Is there a gap in a qubit chain with the moves 001 ↔ 010 and 011 ↔ 101?

Each site of an infinite chain has the states |0⟩, |1⟩, and H = Σhᵢ, where hᵢ acts on 3 consecutive sites as 2P₁ + 3P₂ + P₃, with orthogonal projectors on
P₁: |001⟩ − 2|010⟩
P₂: 2|011⟩ − |101⟩
P₃: |110⟩
Bound Δ, the infimum of the positive spectrum over all finite defects and domain walls between zero-energy states.

All bounds are rounded outwards (lower ones down, upper ones up). The percentage width comes from the printed bounds, as does the percentage after “at least”, which is rounded down.

The moves conserve the count N(1). Up to period 3, the repeating patterns on which no term acts are 0 and 1.

Upper bounds. H maps a finite defect in such patterns only to other shapes and positions of it, and any positive level among these is at least Δ (z is the Bloch phase per step, tried at ±1). A search of hundreds of defects for low levels gave these examples:
- …111 0 111… only hops, in steps of 1. On it 5H = 20 − 6z − 6z⁻¹. At z = 1 this is 8/5.
- …111 000… cannot move. On it H = 1.
- …000 1 000… only hops, in steps of 1. On it 5H = 10 − 4z − 4z⁻¹. At z = 1 this is 2/5.

On 4 sites, h₁+h₂ splits the strings on which it acts into connected classes:
0001 0010 0100: [[2,−4,0], [−4,10,−4], [0,−4,8]]/5, eigenvalues 0, 6/5, 14/5
0011 0101: [[14,−10], [−10,11]]/5, characteristic polynomial 25x² − 125x + 54, eigenvalues (25 − √409)/10, (25 + √409)/10
0110 1001 1010: [[17,0,−6], [0,2,−4], [−6,−4,11]]/5, characteristic polynomial 25x³ − 150x² + 191x − 6, eigenvalues 0.0322, 1.78, 4.19
0111 1011 1101: [[12,−6,0], [−6,15,−6], [0,−6,8]]/5, characteristic polynomial 25x³ − 175x² + 324x − 144, eigenvalues 0.654, 2.05, 4.29
1100 (and 1 more with this spectrum): 1

On 5 sites, h₁+h₂+h₃ has these classes:
00001 00010 00100 01000: [[2,−4,0,0], [−4,10,−4,0], [0,−4,10,−4], [0,0,−4,8]]/5, characteristic polynomial x(x − 2)(25x² − 100x + 68), eigenvalues 0, (10 − 4√2)/5, 2, (10 + 4√2)/5
00011 00101 00110 01001 01010: [[14,−10,0,0,0], [−10,13,0,−4,0], [0,0,19,0,−10], [0,−4,0,10,−4], [0,0,−10,−4,19]]/5, eigenvalues 0.421, 1.43, 2.45, 4.81, …
00111 01011 01101 10011 10101: [[14,−10,0,0,0], [−10,23,−6,0,0], [0,−6,20,0,−6], [0,0,0,14,−10], [0,0,−6,−10,14]]/5, eigenvalues 0.531, 1.38, 3.50, 5.13, …
01100 10001 10010 10100: [[17,0,0,−6], [0,2,−4,0], [0,−4,10,−4], [−6,0,−4,11]]/5, characteristic polynomial 125x⁴ − 1000x³ + 2375x² − 1620x + 12, eigenvalues 0.00749, 1.17, 2.59, 4.23
01110 10110 11001 11010: [[17,−6,0,0], [−6,20,0,−6], [0,0,7,−4], [0,−6,−4,16]]/5, characteristic polynomial (x − 1)(25x³ − 275x² + 940x − 996), eigenvalues 1, 2.13, 3.46, 5.42
01111 10111 11011 11101: [[12,−6,0,0], [−6,15,−6,0], [0,−6,20,−6], [0,0,−6,8]]/5, characteristic polynomial 25x⁴ − 275x³ + 988x² − 1332x + 576, eigenvalues 0.860, 1.50, 3.40, 5.23
11000 (and 2 more with this spectrum): 1

A short certificate, checked exactly, is M = 0.1{h₁,h₂} + 0.55{h₂,h₃} + 0.35{h₃,h₄} + 0.5{h₁,h₃} + 0.5{h₂,h₄} + {h₁,h₄} + ΣᵢΣ_P aᵢ(P) g(P) Pᵢ ≥ 0, where h = Σg(P) P:
projector | g | a₁, a₂, a₃, a₄ | g − Σa
P₁ | 2 | 0.1, 0.53, 0.7, 0.28 | 0.39
P₂ | 3 | 0.3, 0.8, 0.5, 1.01 | 0.39
P₃ | 1 | 0.05, 0.2, 0.03, 0.33 | 0.39
The anticommutators have total weight 1 at each distance up to 3, as in H², and farther terms commute and have products ≥ 0. So the translates of M add up to at most H² − 0.39H, and Δ ≥ 0.39.

Lower bounds. Let εₘ be the least nonzero level of m consecutive terms with open ends. Terms more than 2 apart commute, so their products are ≥ 0, and ‖h‖ ≤ 3. Squaring the block and adding its translates, as Knabe did, then gives Δ ≥ (mεₘ − 2² × 3)/(m − 2), which no length below makes positive. More flexibly, a semidefinite program makes Σᵢⱼhᵢhⱼ/(m − |i − j|) − γΣhᵢ/m + Y⊗1 − 1⊗Y ≥ 0 on the block, where Y acts on the excited states of m − 1 terms, within each class of strings that they connect. Over all translates Y cancels and only distant products are missing, so H² ≥ γH and Δ ≥ γ.
m | largest matrix | εₘ ≥ | in the class of | unknowns in Y | γ | seconds
3 | 5 | 0.00748 | 01100 | 20 | 0.399999 | 0.04
4 | 9 | 0.00182 | 011000 | – | not run | <0.01
5 | 14 | 0.000452 | 0110000 | – | not run | 0.01
6 | 28 | 0.000112 | 01100000 | – | not run | 0.02
7 | 48 | 0.00002 | 011000000 | – | not run | 0.04
8 | 90 | 0.000007 | 0110000000 | – | not run | 0.08
9 | 165 | 0.000001 | 01100000000 | – | not run | 0.2

What mattered at m = 3. Each version of that inequality is limited by a worst block state (uncertified), whose products at distance 0, 1, … add up to about the best γ, in units of its energy. With Y = 0 it has 33, 65, 2% of its energy on successive terms, whereas Y forces equal shares.
version | % of its energy in the leading parts of h | products by distance | γ
Y = 0 | P₃: 52, P₂: 33, P₁: 15 | 1.809, −2.655, ≈0 | none
full | P₁: 100 | 2.000, −1.600, ≈0 | 0.399999

So 0.399999 ≤ Δ ≤ 2/5, a width of under 0.001% of the upper bound. The level ε₉ ≤ 0.000002, with 26, 71, 2, 1, <1, ≈0, ≈0, ≈0, ≈0% of its energy on successive terms, lies at least 99% below Δ: the ends put it inside the bulk gap.